Bounds without integrals for a hindered plane rotor

(a) A plane rotor has H = −d²/dθ² + V with V = (1/2) cos 2θ, on 2π-periodic functions and in units of its rotational constant. E₀ is its lowest energy. Enclose E₀ between the extremes of local energies.
(b) As in (a), with V = cos 2θ.
(c) As in (a), with V = 9 cos 2θ.

Bounds are rounded outwards (lower ones down, upper ones up). Gaps and percentages come from the rounded numbers as printed.

(a) The ground state has no node, so work among states even in θ. With c = cos θ ∈ [−1, 1], V = c² − 1/2.

The positive function φ = exp(−∫W dθ) has the local energy U = Hφ/φ = V + W′ − W². Barta's inequality gives E₀ ≥ inf U. If φ has finite energy, its energy is an average of U, so E₀ ≤ sup U too.

With W = ac sin θ, U = a²c⁴ + (−a² + 2a + 1)c² − a − 1/2, and inf U is largest near a = −0.475. For W = −(c/2) sin θ,
  W′ = 1/2 − c² and W² = c²/4 − c⁴/4
  U = c⁴/4 − c²/4
  U + 1/16 = c⁴/4 − c²/4 + 1/16 = (1/4)(c² − 1/2)² ≥ 0
so E₀ ≥ −1/16 = −0.0625.

The same form can make sup U small instead. For W = −(c/2) sin θ,
  W′ = 1/2 − c² and W² = c²/4 − c⁴/4
  U = c⁴/4 − c²/4
  −U = (1/4)c²(1 − c²) ≥ 0
so E₀ ≤ 0. Here φ is smooth and bounded.

With W = (bc³ + ac) sin θ, U = b²c⁸ + (2ab − b²)c⁶ + (a² − 2ab + 4b)c⁴ + (−a² + 2a − 3b + 1)c² − a − 1/2, and inf U is largest near a = −0.467 and b = −0.0601. For W = (−3c³/50 − 7c/15) sin θ,
  W′ = −6c⁴/25 − 113c²/150 + 7/15 and W² = −9c⁸/2500 − 131c⁶/2500 − 182c⁴/1125 + 49c²/225
  U = 9c⁸/2500 + 131c⁶/2500 − 88c⁴/1125 + 13c²/450 − 1/30
  U + 1/30 = c²(c² − 2/3)²(9c²/2500 + 15073/277500) + (8/2775)c²(c² − 77/60)² ≥ 0
so E₀ ≥ −1/30 > −0.0334.

The same form can make sup U small instead. For W = (−3c³/50 − 47c/100) sin θ,
  W′ = −6c⁴/25 − 19c²/25 + 47/100 and W² = −9c⁸/2500 − 33c⁶/625 − 329c⁴/2000 + 2209c²/10000
  U = 9c⁸/2500 + 33c⁶/625 − 151c⁴/2000 + 191c²/10000 − 3/100
  −71/2500 − U = (c² − 1/6)²(1 − c²)(9c²/2500 + 36/625) + c²/625 ≥ 0
so E₀ ≤ −71/2500 = −0.0284. Here φ is smooth and bounded.

So −0.0334 ≤ E₀ ≤ −0.0284, a gap of 1.1% of the zero-point energy (0.469). Numerically (uncertified) E₀ ≈ −0.03104. On the same scale the lower bounds −0.0625 and −0.0334 miss it by 6.7% and 0.50%, and the upper bounds 0.0000 and −0.0284 by 6.6% and 0.56%.

(b) With c = cos θ ∈ [−1, 1], V = 2c² − 1.

With W = ac sin θ, U = a²c⁴ + (−a² + 2a + 2)c² − a − 1, and inf U is largest near a = −0.862. For W = −(4c/5) sin θ,
  W′ = 4/5 − 8c²/5 and W² = 16c²/25 − 16c⁴/25
  U = 16c⁴/25 − 6c²/25 − 1/5
  U + 9/40 = 16c⁴/25 − 6c²/25 + 1/40 = (16/25)(c² − 3/16)² + 1/400 ≥ 0
so E₀ ≥ −9/40 = −0.225.

The same form can make sup U small instead. For W = −c sin θ,
  W′ = 1 − 2c² and W² = c² − c⁴
  U = c⁴ − c²
  −U = c²(1 − c²) ≥ 0
so E₀ ≤ 0. Here φ is smooth and bounded.

So −0.225 ≤ E₀ ≤ 0.000, a gap of 26% of the zero-point energy (0.878). Numerically (uncertified) E₀ ≈ −0.1218. On the same scale the lower bound misses it by 12%, and the upper by 14%.

(c) With c = cos θ ∈ [−1, 1], V = 18c² − 9.

With W = ac sin θ, U = a²c⁴ + (−a² + 2a + 18)c² − a − 9, and inf U is largest near a = −3.71. For W = −(7c/2) sin θ,
  W′ = 7/2 − 7c² and W² = 49c²/4 − 49c⁴/4
  U = 49c⁴/4 − 5c²/4 − 11/2
  U + 4337/784 = 49c⁴/4 − 5c²/4 + 25/784 = (49/4)(c² − 5/98)² ≥ 0
so E₀ ≥ −4337/784 > −5.54.

With W = (bc³ + ac) sin θ, U = b²c⁸ + (2ab − b²)c⁶ + (a² − 2ab + 4b)c⁴ + (−a² + 2a − 3b + 18)c² − a − 9, and inf U is largest near a = −3.86 and b = −1.90. For W = (−2c³ − 23c/6) sin θ,
  W′ = −8c⁴ − 5c²/3 + 23/6 and W² = −4c⁸ − 34c⁶/3 + 23c⁴/36 + 529c²/36
  U = 4c⁸ + 34c⁶/3 − 311c⁴/36 + 59c²/36 − 31/6
  U + 31/6 = 4c⁸ + 34c⁶/3 − 311c⁴/36 + 59c²/36 = c²(c² − 1/3)²(4c² + 14) + c⁴/4 + c²/12 ≥ 0
so E₀ ≥ −31/6 > −5.17.

The same form can make sup U small instead. For W = (−8c³ − 5c) sin θ,
  W′ = −32c⁴ + 14c² + 5 and W² = −64c⁸ − 16c⁶ + 55c⁴ + 25c²
  U = 64c⁸ + 16c⁶ − 87c⁴ + 7c² − 4
  −23/6 − U = −64c⁸ − 16c⁶ + 87c⁴ − 7c² + 1/6 = (c² − 1/24)²(1 − c²)(64c² + 256/3) + 4c²/27 + 1/54 ≥ 0
so E₀ ≤ −23/6 < −3.83. Here φ is smooth and bounded.

So −5.17 ≤ E₀ ≤ −3.83, a gap of 34% of the zero-point energy (3.97). Numerically (uncertified) E₀ ≈ −5.033. On the same scale the lower bounds −5.54 and −5.17 miss it by 13% and 3.5%, and the upper by 30%.